Weighted clusters for the mixed-spin (1/2, 1) Heisenberg model on a bond-depleted square lattice, J = (1, 0.5)

Spins 1/2 (A sites) and 1 (B sites) sit on an infinite square lattice with 1/5 of its bonds removed. Its 2D cell has five sites (A, B1 to B4), and B1(0,1) is B1 shifted by (0,1) cells. Each cell's eight bonds form two symmetry classes:
class 1, J₁ = 1: A–B1(0,1), A–B2, A–B3(1,0), A–B4(1,1) (making four-arm stars)
class 2, J₂ = 0.5: B1–B2, B1–B4, B2–B3, B3–B4 (making squares)
H = Σ J Sᵢ·Sⱼ counts each bond once, with ħ = 1. Bound the ground-state energy per site, e.

Bounds are rounded outwards (lower ones down, upper ones up). Unless stated otherwise, gaps and percentages come from the printed numbers.

Let c₁, c₂ be the means of ⟨S·S⟩ over each class. Then e = 0.8 c₁ + 0.4 c₂. Adding angular momenta shows c₁ + 2c₂ ≥ −7/2 on a three-arm star (B1, A(0,−1), B2, B4) and 4c₁ ≥ −5/2 on a four-arm star (A, B2, B1(0,1), B3(1,0), B4(1,1)). Multiplying by 0.2 and 0.15 and summing gives e ≥ −1.0750.

Any state bounds e from above. These repeat a unit along the given cell vectors, perhaps with commuting or disjoint gates on top, so that interval arithmetic can evaluate them on the infinite lattice.
optimized unit | repeated by | e ≤
ten unentangled spins | (1,1) (1,−1) | −0.8 + 10⁻⁶
ten spins with 16 commuting gates exp(−iθSᶻSᶻ), one a bond, in local axes | (1,1) (1,−1) | −0.9511
one 10-site cluster | (1,1) (1,−1) | −0.9333
two 10-site clusters joined by four 3-site gates | (2,0) (0,2) | −0.9756

For Anderson's cluster bound, spread one cell's total couplings, 4 for c₁ and 2 for c₂, over the matching terms in a cluster, to make an operator W. Averaged over its symmetry copies, ⟨W⟩ = 5e in the ground state, so e ≥ λ/5 for its lowest eigenvalue λ. The weights can be tuned, and other terms added with weights that cancel over equivalent places, since neither changes that average. These are six of 50 clusters tried with tuned weights, each the best trade-off of bound and simplicity in its size range, except IV, picked as a weaker contrast:
I, B1 with its three neighbours: B1, A(0,−1), B2, B4
II, B1 with its three neighbours and one further site: B1, A(0,−1), B2, B4, B2(0,−1)
III, a class-1 bond with its five neighbours: A, B1(0,1), B2, B4(0,1), B4(1,1), B2(0,1), B3(1,0)
IV, a class-2 square with its four neighbours: B1, B2, B3, B4, A, A(−1,0), A(0,−1), A(−1,−1)
V, B1 with its three neighbours and six further sites: B1, A(0,−1), B2, B4, B3, A, B2(0,−1), B4(1,0), A(−1,−1), A(−1,0)
VI, B1 with its three neighbours and seven further sites: B1, A(0,−1), B2, B4, B3, A, B2(0,−1), B4(1,0), A(−1,−1), B3(1,−1), A(−1,0)

The table has certified lower bounds on e, with the number of free weights in brackets. The gap is from a row's best bound to the best trial state's energy, relative to that energy's magnitude, 0.9756.
cluster | sites | bonds by class | equal weights | tuned weights | added pair terms | added four-site terms | gap | seconds
I | 4 | 1+2 | −1.2325 | −1.2325 (1) | −1.2325 (2) | none free | 26% | <0.1
II | 5 | 2+2 | −1.1583 | −1.1425 (2) | −1.1425 (3) | none free | 17% | <0.1
III | 7 | 4+2 | −1.0727 | −1.0617 (4) | −1.0492 (13) | −1.0491 (23) | 7.5% | 0.3
IV | 8 | 4+4 | −1.2059 | none free | none free | none free | 24% | <0.1
V | 10 | 6+4 | −1.0936 | −1.0513 (8) | −1.0462 (30) | not run | 7.2% | 3
VI | 11 | 7+4 | −1.0650 | −1.0264 (9) | −1.0083 (39) | not run | 3.4% | 47
On VI, tuned weights close 43% of the gap from −1.0650 and added pair terms 20%. The 7 sites of III beat the 8 of IV by 0.1568.

Number the sites of VI from 1 to 11. Each row's terms share its weight evenly.
for | terms | equal weight | mean in a ground state of that W | tuned weight
c₁ | 1–2 | 4/7 | −0.467 | 1.25
c₁ | 2–7 | 4/7 | −0.637 | 0.74
c₁ | 2–8 | 4/7 | −0.637 | 0.74
c₁ | 2–10 | 4/7 | −0.637 | 0.74
c₁ | 3–6 | 4/7 | −0.831 | 0.22
c₁ | 4–9 | 4/7 | −0.831 | 0.21
c₁ | 5–11 | 4/7 | −0.867 | 0.1
c₂ | 1–3 | 0.5 | −1.304 | 0.65
c₂ | 1–4 | 0.5 | −1.304 | 0.65
c₂ | 3–5 | 0.5 | −1.216 | 0.35
c₂ | 4–5 | 0.5 | −1.216 | 0.35
Equal weights let c₁ be −0.867 on 5–11 but −0.467 on the equivalent 1–2. Tuning gives these two terms the weights 0.10 and 1.3, and both means become −0.603 in a mixture of the tuned W's lowest states. For total Sᶻ = 1, 2, 3, 4, 5, W's lowest levels are −5.1316, −5.1316, −5.1316, −5.0492, −4.4448, and no other sector goes below the least of them. With these rounded weights, interval Cholesky factorization proves W ≥ −5.1317, so e ≥ −1.0264.

That optimum still tells apart operators that the lattice makes equivalent. Added terms equalize the sets (a), (b) and (c) in turn, each the best of up to four tried, using eight of the 30 further free weights.
set | added terms | mean just before its turn | weight
(a) | S·S on 1–7 | 0.792 | −0.178
(a) | S·S on 1–8 | 0.792 | −0.177
(a) | S·S on 7–10 | 1.000 | 0.177
(a) | S·S on 8–10 | 1.000 | 0.178
(b) | S·S on 1–10 | 0.759 | −0.177
(b) | S·S on 7–8 | 1.000 | 0.177
(c) | S·S on 1–6 | 0.442 | 0.037
(c) | S·S on 2–4 | 0.429 | −0.324
(c) | S·S on 3–11 | 0.465 | 0.099
(c) | S·S on 5–9 | 0.461 | 0.177
(c) | S·S on 7–9 | 0.455 | 0.011
The eleven earlier weights are now 1.033, 0.795, 0.793, 0.788, 0.196, 0.307, 0.088, 0.624, 0.705, 0.279, 0.392. With this rounding, W ≥ −5.0487, so e ≥ −1.0098, a gain of 0.0166. With unrounded weights, the three steps bring 53%, 39% and 8% of the gain. The table's −1.0083 comes from a separate certificate, with all 39 free weights tuned to seven decimals.

The best lower bound is the table's entry for VI with added pair terms, whose certificate isn't printed. So −1.0083 ≤ e ≤ −0.9756, which is 0.1756 to 0.2083 below the unentangled state's −0.8. Quantum Monte Carlo on 980 sites at temperature 1/20 gives an uncertified −0.9826 ± 0.0002, 79% of the way from the lower bound to the upper.
uncertified mean | optimum of cluster VI | best trial state | difference × coefficient in e
c₁ | −0.5911 | −0.5735 | 0.0141
c₂ | −1.3382 | −1.2921 | 0.0184
The last column adds up to 0.0325, which differs from cluster VI's gap of 0.0327 owing to rounding.

Retuning cluster V, without added terms, at other values of J₂ gives these bounds, beside its uncertified means:
J₂ | e ≥ | c₁ | c₂
−0.1 | −0.6097 | −0.67 | 0.96
0.1 | −0.6319 | −0.66 | −1.26
0.3 | −0.8389 | −0.65 | −1.31
0.7 | −1.2665 | −0.64 | −1.35
0.9 | −1.4837 | −0.63 | −1.36
1.3 | −1.9226 | −0.61 | −1.38
Used as a trial state at another J₂, the original ground state has energy e + (0.8 c₂)(J₂ − 0.5), which can't be below that row's bound. Since e ≤ −0.9756, J₂ = 1.3 gives c₂ ≥ (−1.9226 + 0.9756)/0.64 ≥ −1.480 and J₂ = 0.1 gives c₂ ≤ (−0.6319 + 0.9756)/(−0.32) ≤ −1.074.